Casimir inequalities for the spin-½ Heisenberg dimer–plaquette chain

Each cell n ∈ ℤ has spins aₙ, bₙ, cₙ and dₙ of length ½ (ħ = 1), and

H = Σₙ [4 (aₙ·bₙ + aₙ·cₙ + bₙ·dₙ + cₙ·dₙ) + bₙ·cₙ + 2 dₙ·aₙ₊₁].

Bound the ground-state energy per cell, e, in exact rationals by adding angular momenta.

Bounds and percentage ranges are rounded outwards (lower ends down, upper ends up). The gap and percentages come from the printed bounds.

Averaged over n, let x = ⟨aₙ·bₙ + aₙ·cₙ + bₙ·dₙ + cₙ·dₙ⟩/4, y = ⟨bₙ·cₙ⟩ and z = ⟨dₙ·aₙ₊₁⟩, so that e = 16x + y + 2z. A block here is two groups of spins, with one coupling inside each and one between them. The pairs in a group of total length A add up to [A(A + 1) − Σs(s + 1)]/2, and groups of lengths A ≥ B have a scalar product in [−B(A + 1), AB]. A block's lowest level, averaged over its images under the lattice's symmetries, is a linear inequality on the means, and a linear program combines these.

Single bonds give x ≥ −3/4, y ≥ −3/4 and z ≥ −3/4, so e ≥ −12 − 3/4 − 3/2 = −57/4 = −14.25.

Blocks of three spins:
- a₁·(b₁ + c₁) ≥ −½×(1 + 1), so x ≥ −1/2 (the last optimum had −3/4).
- (a₁ + b₁ + c₁)² ≥ 3/4 (spin ½ or more) puts its three pairs' sum at or above (3/4 − 3×3/4)/2, so 2x + y ≥ −3/4 (was −9/4).
- d₁·(c₁ + a₂) ≥ −½×(1 + 1), so x + z ≥ −1 (was −3/2).
Then e = 12x + (2x + y) + 2(x + z) ≥ −6 − 3/4 − 2 = −35/4 = −8.75. An optimal point is x = −1/2, y = 1/4, z = −1/2.

Blocks of four spins:
- d₁·(b₁ + c₁ + a₂) ≥ −½×(3/2 + 1), so 2x + z ≥ −5/4 (was −3/2).
Then e = 10x + (2x + y) + 2(2x + z) ≥ −5 − 3/4 − 5/2 = −33/4 = −8.25. An optimal point is x = −1/2, y = 1/4, z = −1/4. Such blocks of five or six gain nothing in x, y and z alone.

All two-group blocks of up to six among seven consecutive spins (ordered a₁, b₁, c₁, d₁, a₂, …), with 11 unknowns, stay at −33/4.

From above, take products of blocks in which two groups at full length are coupled to their least total spin. The projection theorem gives the moments, and a bond between blocks has their product. Periods of 1 and 2 cells were searched.
- Single spins, repeated every two cells: point a₁, d₁, b₂, c₂ up and b₁, c₁, a₂, d₂ down. Then x = −1/4, y = 1/4 and z = −1/4, so e ≤ −17/4 = −4.25.
- Pairs, repeated every cell: couple a₁ with b₁ to a singlet, so that ⟨a₁·b₁⟩ = −3/4; likewise c₁ with d₁. Then x = (−2×3/4 + 2×0)/4 = −3/8, y = 0 and z = 0, so e ≤ −6.
- Up to five spins, repeated every cell: couple a₁ + d₁ (spin 1) with b₁ + c₁ (spin 1) to a singlet, so that, for example, ⟨a₁·b₁⟩ = −1/2. Then x = −1/2, y = 1/4 and z = 0, so e ≤ −31/4 = −7.75.

Numerically, weighted clusters of 13 spins certify e ≥ −7.83291 (0.5 s for the best cluster tried), and a matrix-product state of bond dimension 32 certifies e ≤ −7.83196 (0.7 s). The gap between the rational bounds −33/4 and −31/4 is 0.500, about 6.4% of |e| ≈ 7.83196. By the numerical bounds, the rational lower bound's own error is 83 to 84% of that gap.

The matrix-product state has x = −0.4944, y = 0.2500 and z = −0.0856 (uncertified). Its excess over −33/4 is the sum of each inequality's slack times its multiplier:

inequality | slack | multiplier | product
x ≥ −1/2 | 0.0056 | 10 | 0.0560
2x + y ≥ −3/4 | 0.0112 | 1 | 0.0112
2x + z ≥ −5/4 | 0.1756 | 2 | 0.3512

These products, from the rounded means, add up to 0.4184.

With coupling J on the z bonds, e = 16x + y + Jz. The inequalities above give:

J | optimal x, y, z | e ≥
0 to 7 | −1/2, 1/4, −1/4 | −31/4 − (1/4)J
7 to 16 | −1/4, −1/4, −3/4 | −17/4 − (3/4)J